A ring of 17 squares around 1/3 of a flux quantum

A B C D E F
G ○ ○ ○ ○ H
I J ○ K L M
N O P Q · ·

A flux f = 1/3 threads the hole ○, and the lettered unit squares are field-free, with Neumann walls. Bound the lowest eigenvalue λ₁ of the continuum magnetic Laplacian.

Bounds, including those on the difference between two levels, are rounded outwards (lower ones down, upper ones up). Gaps and that difference come from the printed bounds.

For an upper bound, let ψ have constant modulus, and let its phase change only across the strips from the hole to the outside: B, C, D, E, G, H, L and P of length 1; IJ, JO and KQ of length 2; KLM of length 3. They cross at right angles in J, K and L, and add like resistors, to Σ1/length = 59/6, so λ₁ ≤ (2π/3)²/(17×59/6) ≤ 0.0263.

From below, split ψ into its means on the squares and a remainder, which costs at least π². That gives 1/λ₁ ≤ 1/a + 1/π², where a is the lowest level of the squares' graph Laplacian, with the phase 2π/3 on OP. Less 0.017, that matrix has these Gaussian pivots:

square | neighbours | diagonal | pivot
A | B G | 1.983 | 1.983
B | A C | 1.983 | 1.479
C | B D | 1.983 | 1.307
D | C E | 1.983 | 1.218
E | D F | 1.983 | 1.162
F | E H | 1.983 | 1.122
G | A I | 1.983 | 1.092
H | F M | 1.983 | 1.067
I | G J N | 2.983 | 2.046
J | I O | 1.983 | 1.494
K | L Q | 1.983 | 1.983
L | K M | 1.983 | 1.479
M | H L | 1.983 | 0.357
N | I O | 1.983 | 1.311
O | J N P | 2.983 | 0.940
P | O Q | 1.983 | 0.919
Q | K P | 1.983 | 0.00082

All 17 are positive, so a > 0.017 and λ₁ ≥ 0.0169. On Crouzeix–Raviart triangles of diameter h:

h | edges | Liu's bound | linear Ritz | gap/Ritz | time
1 | 118 | 0.0189 | 0.0230 | 18% | 20 ms
1/2 | 440 | 0.0198 | 0.0215 | 7.9% | 40 ms
1/4 | 1696 | 0.02031 | 0.02095 | 3.1% | 70 ms
1/8 | 6656 | 0.02049 | 0.02075 | 1.3% | 0.3 s

Given Liu's bound on a higher level, Lehmann–Goerisch with quartic elements encloses two.

f | graph bound | given | λ₁ | λ₂ | strips' bound
1/10 | 0.00153 | λ₃ ≥ 0.23 | 0.001874 to 0.001875 | 0.1484 to 0.1485 | 6π²/25075 ≤ 0.00237
1/5 | 0.00616 | λ₃ ≥ 0.268 | 0.007481 to 0.007482 | 0.1196 to 0.1197 | 24π²/25075 ≤ 0.00945
3/10 | 0.0137 | λ₃ ≥ 0.311 | 0.01674 to 0.01675 | 0.09275 to 0.09276 | 54π²/25075 ≤ 0.0213
1/3 | 0.0169 | λ₃ ≥ 0.325 | 0.02061 to 0.02062 | 0.08450 to 0.08451 | 8π²/3009 ≤ 0.0263
2/5 | 0.0242 | λ₃ ≥ 0.354 | 0.02934 to 0.02935 | 0.06935 to 0.06937 | 96π²/25075 ≤ 0.0378
9/20 | 0.0301 | λ₃ ≥ 0.374 | 0.03628 to 0.03629 | 0.05970 to 0.05972 | 243π²/50150 ≤ 0.0479
1/2 | 0.0339 | λ₃ ≥ 0.383 | 0.04051 to 0.04052 | 0.05456 to 0.05458 | 6π²/1003 ≤ 0.0591

At f = 1/2 they avoid crossing by 0.0140 to 0.0141, and the lower quartic state has these probabilities, in percent and uncertified:

 6.1  4.0  1.7  0.4  0.1  0.6
 8.1    ○    ○    ○    ○  1.8
10.1 10.6    ○  7.4  5.3  3.5
10.9 10.8  9.9  8.7    ·    ·